Freezing one spin at a time: a lower bound for an acyclic C₁₁H₁₃ cation in the Hubbard model

The neutral parent is C₁₁H₁₃, with the SMILES [CH2]C(=C)C=CC=CC(=C)C=C. Its 11 carbons, numbered in that order, have one π orbital each, and the 10 bonds are 1–2–3, 4–5–6–7–8–9, 10–11, 2–4 and 8–10. The Hamiltonian is H = −t Σ hᵢⱼ + U Σ nᵢ↑nᵢ↓, where hᵢⱼ = Σσ (c†ᵢσ cⱼσ + h.c.) hops along a bond. Here t = 1 and U = 2, so energies are in units of t.

We bound E₀, the lowest energy of this finite lattice model with 10 π electrons, from below using only 11×11 matrices.

Bounds are rounded outwards (lower ones down, upper ones up), unless marked “about”. Gaps and percentages come from the printed numbers.

The Hückel levels are ±2.029, ±1.848, ±1.321, ±0.765, ±0.373 and 0, so 10 free electrons close a shell below a gap of 0.373. Minimizing the one-body part and the interaction separately gives about −12.67. From above, the best determinant found, with Sᶻ = 1, gives −8.265 and a Lanczos vector of spin 1 over 213,444 determinants gives E₀ ≤ −8.889, a correlation energy of 0.624.

Every multiplet has a state with five electrons of each spin. Write H = H↑ + H↓, where H↑ has the up spins' one-body terms and half of the interaction. The down electrons don't move in H↑ (a Falicov–Kimball model), so its minimum is found by freezing them on five atoms, raising those by 1, and filling the lowest five levels. H↓ has the same minimum. There are 462 patterns, in 336 symmetry classes, and all were bounded in interval arithmetic in 0.03 s. These are the lowest eight and the highest two. A bond is cut if just one of its ends holds a frozen electron.

frozen on | equivalent patterns | bonds cut | moving electrons there | energy ≥
{1, 3, 4, 6, 11} | 1 | 7 | 1.07 | −4.8588
{1, 3, 4, 8, 11} | 1 | 8 | 1.11 | −4.8268
{1, 3, 4, 6, 10} | 1 | 8 | 1.13 | −4.8164
{1, 3, 7, 9, 10} | 1 | 7 | 1.13 | −4.8120
{1, 3, 4, 6, 8} | 1 | 9 | 1.16 | −4.8061
{1, 3, 4, 9, 10} | 1 | 7 | 1.13 | −4.8034
{1, 3, 6, 8, 11} | 1 | 8 | 1.15 | −4.7972
{1, 3, 5, 7, 9} | 1 | 7 | 1.19 | −4.7747
{2, 4, 5, 10, 11} | 1 | 4 | not unique | −4.0526
{6, 7, 8, 10, 11} | 1 | 2 | not unique | −4.0436

With {1, 3, 4, 6, 11} frozen, the filled levels are −1.884, −1.470, −0.933, −0.440 and −0.132, and the next is 1.000. Before rounding, the filled levels add up to the table's first energy, so E₀ ≥ 2×(−4.8588) = −9.7176. That closes 78% of the distance from −12.67 to the upper bound and leaves 133% of the correlation energy.

Nothing yet makes the frozen and the moving electrons share one density, as the two spins do at Sᶻ = 0 in any multiplet. Adding Σ wᵢ(nᵢ↑ − nᵢ↓) to H↑ and subtracting it from H↓ leaves H unchanged, and keeps the halves mirror images. A moving electron now pays wᵢ and a frozen one −wᵢ. The table gives mean densities per spin and atom for the pattern above, each rounded on its own, and tuned values of w, with w₁ = 0.

equivalent atoms | frozen | moving | trial state | w
1, 3 | 1 | 0.14 | 0.48 | 0
2 | 0 | 0.65 | 0.48 | 0.16
4 | 1 | 0.25 | 0.42 | 0.09
5 | 0 | 0.70 | 0.44 | 0.12
6 | 1 | 0.29 | 0.43 | 0.11
7 | 0 | 0.71 | 0.43 | 0.1
8 | 0 | 0.48 | 0.46 | 0.14
9 | 0 | 0.71 | 0.43 | 0.06
10 | 0 | 0.68 | 0.49 | 0.13
11 | 1 | 0.24 | 0.48 | 0.1

lowest patterns now | bonds cut | filled levels' sum ≥ | Σw over the pattern | energy ≥
{1, 5, 7, 9, 10} | 8 | −4.2297 | 0.41 | −4.6397
{1, 2, 5, 7, 9} | 7 | −4.1961 | 0.44 | −4.6361
{1, 2, 5, 8, 11} | 8 | −4.1146 | 0.52 | −4.6346
{1, 2, 5, 7, 10} | 8 | −4.1243 | 0.51 | −4.6343
{1, 2, 5, 7, 11} | 7 | −4.1538 | 0.48 | −4.6338
{1, 2, 5, 9, 10} | 7 | −4.1619 | 0.47 | −4.6319

So E₀ ≥ 2×(−4.6397) = −9.2794, and the gap shrinks by 53%, to 63% of the correlation energy. For other U and electron numbers N the same steps give:

U | N | a lowest pattern at w = 0 | bonds cut | E₀ ≥ | with tuned w | E₀ ≤ (determinant)
−4 | 10 | {2, 5, 7, 9, 10} | 10 | −26.693 | −26.483 | −24.655
0.5 | 10 | {1, 3, 4, 6, 11} | 7 | −11.747 | −11.586 | −11.487
4 | 10 | {1, 3, 4, 6, 11} | 7 | −8.063 | −7.475 | −5.483
8 | 10 | {1, 3, 4, 6, 11} | 7 | −6.355 | −5.740 | −3.487
16 | 10 | {1, 3, 4, 6, 11} | 7 | −5.057 | −4.609 | −2.608
2 | 8 | {1, 3, 4, 9} | 5 | −10.510 | −9.688 | −8.867
2 | 12 | {2, 5, 7, 8, 9, 10} | 7 | −7.718 | −7.280 | −6.265